Bosons with density-assisted hopping on the hexagonal close-packed lattice at filling 1

Each site of the infinite hexagonal close-packed lattice holds any number of bosons, n = b†b. A site has 6 in-plane bonds and 6 interlayer bonds.
H = −Σ_in-plane K_ij − Σ_interlayer K_ij + Σ u_i, with K_ij = b_i†b_j + 0.05b_i†(n_i + n_j)b_j + h.c. and u = 4n(n − 1).
Bound e, the lowest energy per site at mean density ⟨n⟩ = 1.

Bounds are rounded outwards (lower ones down, upper ones up). Gaps come from the printed numbers.

Anderson's bound writes H as a sum of overlapping cluster Hamiltonians h, each at least its lowest level. A chemical potential handles the density: replacing u by v = u + 7n shifts e by 7. Each h conserves N = Σ n, so small N can be diagonalized (levels at or near the minimum are rounded down, to certified floors). For the tail of large N, h is bounded by a sum of one-site floors, since K_ij ≤ κ_i + κ_j with κ = 0.95n + 0.1n².
An in-plane bond has h = −K₁₂ + (1/12)(v₁ + v₂). On |1, 1⟩, |2, 0⟩ (symmetrized) it is [7/6, −2.1; −2.1, 11/6]. For N = 0…4 the lowest levels are 0, −0.417, −0.6263, −0.615, −0.378. For whole n the floor is (7/30)n² − 0.7n ≥ 0.6n − 1.8 on each end, so h ≥ 0.6N − 3.6, which is at least −0.6 from N = 5 on.
An interlayer bond has the same h as an in-plane bond.
So e ≥ −7 + 3 × (−0.6263) + 3 × (−0.6263) ≥ −10.758.

Trial states bound e from above. The best Gutzwiller product of one-site states that was found has probabilities P(0), P(1), … ≈ 0.302, 0.448, 0.203, 0.042, 0.005, <0.001, … with |⟨b⟩| = 0.98. From its unrounded amplitudes, on-site energy 2.8774 and hopping −12.633 give e ≤ −9.755. Products of clusters of 2 sites, holding 1/6 of the interlayer bonds, give −9.756. Those of 3 sites, holding 1/9 of the in-plane bonds and 2/9 of the interlayer bonds, give −9.758. Those of 4 sites, holding 1/4 of the in-plane bonds and 1/4 of the interlayer bonds, give −9.760.

In the table, a cluster's bonds first have equal weights within a class, each with its share of its ends. Then each u, n and bond gets its own weight. The chemical potential is optimized for every entry. Sectors up to the listed N are certified one by one, on symmetric states, which hold the lowest level by Perron–Frobenius. A 4-clique is four mutually bonded sites. Gaps from the reweighted bounds to −9.760 are relative to T = 12.6, the size of the hopping energy in the cluster product.
clusters | sites | N ≤ | states in the largest sector | e ≥ (equal) | e ≥ (reweighted) | gap | seconds
bonds | 2, 2 | 24 | 13 | −10.758 | −10.758 | 7.9% | 0.1
triangles | 3, 3, 3 | 8 | 25 | −10.402 | −10.401 | 5.1% | 0.1
4-cliques | 4 | 10 | 67 | −10.231 | −10.231 | 3.7% | 0.07

For the 4-cliques, leaving the weights of n or of u unoptimized gives −10.231 or −10.231. With all weights free, also making equivalent sites agree on every P(n) up to n = 4 adds nothing visible. At the reweighted optimum (−10.231) the 4-site cluster has N = 4, and P(n) ≈ 0.263, 0.500, 0.210, 0.026, 0.001, <0.001, … on a site of degree 3, against 0.301, 0.450, 0.203, 0.041, 0.005, <0.001, … in the cluster product. Thus −10.231 ≤ e ≤ −9.760.

With the hopping scaled by s, using reweighted 4-cliques:
s | e ≥ | Gutzwiller e ≤ | its largest |⟨b⟩|
1/4 | −1.292 | −0.904 | 0.85
1/2 | −4.075 | −3.613 | 0.95
3/4 | −7.113 | −6.629 | 0.97
5/4 | −13.386 | −12.935 | 0.99
As e is concave in s, the true hopping energy at s = 1 is at least (−13.386 + 9.76)/0.25 = −14.504 and at most (−9.76 + 4.075)/0.5 = −11.37.